The order of the low levels of He₂H³⁺ (triangle with sides R and 3R/2 at 60°, R = 1.25 bohr)

Two electrons move in the continuum around fixed nuclei: H is a distance R from He(1) and He(2) is 3R/2 from it, at an angle of 60°, where R = 1.25. In atomic units Ĥ = h₁ + h₂ + 1/r₁₂, with h = −∇²/2 − 1/r_H − 2/r_He(1) − 2/r_He(2). Energies omit the nuclear repulsion, 2/1.25 + 2/1.654 + 4/1.875 ≈ 4.943. The point group is Cs, with H at (0.90, 0, 0), He(1) at (0.03, −0.90, 0) and He(2) at (−0.49, 0.90, 0). Levels are numbered 1¹A′, 2¹A′, … in each sector. How much of their order can be proved?

Bounds are rounded outwards (lower ones down, upper ones up). Gaps come from the printed numbers.

The states of h below −0.61 are counted by the eigenvalues above 1 of its Birman–Schwinger kernel. Expanding that in 1950 Sturmians, with a bound on the rest, shows that eigenvalue number 30 is at most 0.963, so there are only 29: 19×a′ + 10×a″. Gaussian orbitals |i⟩ approximate those, and 8×a′ + 3×a″ more allow for correlation. Bounds on their residuals prove h ≥ Σ eᵢ|i⟩⟨i| − 0.61(1 − P), where P projects on all 40. These are the main ones used below, with their radius about the centre of charge, their mean inverse distance from each kind of centre (which shows where they sit) and their e:

orbital | √⟨r²⟩ | ⟨1/r_H⟩ | ⟨1/r_He(1)⟩ | ⟨1/r_He(2)⟩ | e
1a′ | 1.07 | 0.91 | 1.48 | 0.98 | −4.098
2a′ | 1.27 | 0.67 | 1.11 | 1.63 | −3.468
3a′ | 1.48 | 1.26 | 0.83 | 0.65 | −2.414
1a″ | 1.72 | 0.64 | 0.66 | 0.61 | −2.024
5a′ | 2.4 | 0.47 | 0.60 | 0.54 | −1.625

Without repulsion a configuration has its bare energy, the sum of its e. A state with an electron outside P is only known to lie above −4.098 − 0.61 = −4.708, a ceiling on every bound from these orbitals. Bazley's projection restores part of the repulsion: by Cauchy–Schwarz, 1/r₁₂ is at least the operator that is (Q r₁₂ Q)⁻¹ on a set Q of configurations and 0 elsewhere, so that replacement lowers every level. Here Q holds all 1600 products, and the true Ĥ in the same space gives upper bounds (20 s). Each gap is relative to the level's distance below the one-electron ion at −4.095.

level | leading configuration (uncertified) | its bare energy | lower | upper | gap
1¹A′ | (1a′)² 90% | −4.098 − 4.098 = −8.196 | −7.365 | −7.333 | 0.99%
1³A′ | 1a′ 2a′ over 99% | −4.098 − 3.468 = −7.566 | −7.009 | −6.998 | 0.38%
2¹A′ | 1a′ 2a′ 87% | −4.098 − 3.468 = −7.566 | −6.550 | −6.475 | 3.2%
3¹A′ | (2a′)² 75% | −3.468 − 3.468 = −6.936 | −6.059 | −5.997 | 3.3%
2³A′ | 1a′ 3a′ 98% | −4.098 − 2.414 = −6.512 | −5.918 | −5.904 | 0.77%
4¹A′ | 1a′ 3a′ 80% | −4.098 − 2.414 = −6.512 | −5.748 | −5.701 | 2.9%
1³A″ | 1a′ 1a″ 97% | −4.098 − 2.024 = −6.122 | −5.574 | −5.562 | 0.82%
1¹A″ | 1a′ 1a″ 94% | −4.098 − 2.024 = −6.122 | −5.497 | −5.472 | 1.8%
3³A′ | 2a′ 3a′ 94% | −3.468 − 2.414 = −5.882 | −5.322 | −5.309 | 1.1%
4³A′ | 1a′ 5a′ 56% | −4.098 − 1.625 = −5.723 | −5.307 | −5.297 | 0.83%
5¹A′ | 2a′ 3a′ 71% | −3.468 − 2.414 = −5.882 | −5.301 | −5.284 | 1.4%

The same calculation puts every other level at −5.257 or above, so exactly 6·1 + 5·3 = 21 states lie lower, counting each level's spin and spatial degeneracy. The proved order is 1¹A′ < 1³A′ < 2¹A′ < 3¹A′ < 2³A′ < 4¹A′ < 1³A″ < 1¹A″ < 3³A′ < {4³A′, 5¹A′}, with overlapping enclosures in braces.

Separate Temple–Lehmann bounds with correlated Gaussians narrow 1¹A′ to [−7.336630, −7.336465], 1³A′ to [−6.9989858, −6.9989248], 2¹A′ to [−6.4848, −6.4825], 3¹A′ to [−6.0073, −6.0032], 4¹A′ to [−5.719, −5.706] and 1³A″ to [−5.564639, −5.563872].

Where one configuration makes up at least half of both a triplet and a singlet of the same symmetry, the best of these enclosures test Hund's rule. The means are those of the pure configuration in each spin:

configuration | levels | ⟨r₁₂⟩ | ⟨1/r₁₂⟩ | singlet − triplet | lower level
1a′ 2a′ | 1³A′, 2¹A′ | 1.93, 1.16 | 0.575, 1.20 | [0.5141248, 0.5164858] | triplet
1a′ 3a′ | 2³A′, 4¹A′ | 1.83, 1.54 | 0.628, 0.863 | [0.185, 0.212] | triplet
1a′ 1a″ | 1³A″, 1¹A″ | 1.98, 1.77 | 0.586, 0.723 | [0.066872, 0.092639] | triplet
2a′ 3a′ | 3³A′, 5¹A′ | 1.93, 1.84 | 0.594, 0.703 | [0.008, 0.038] | triplet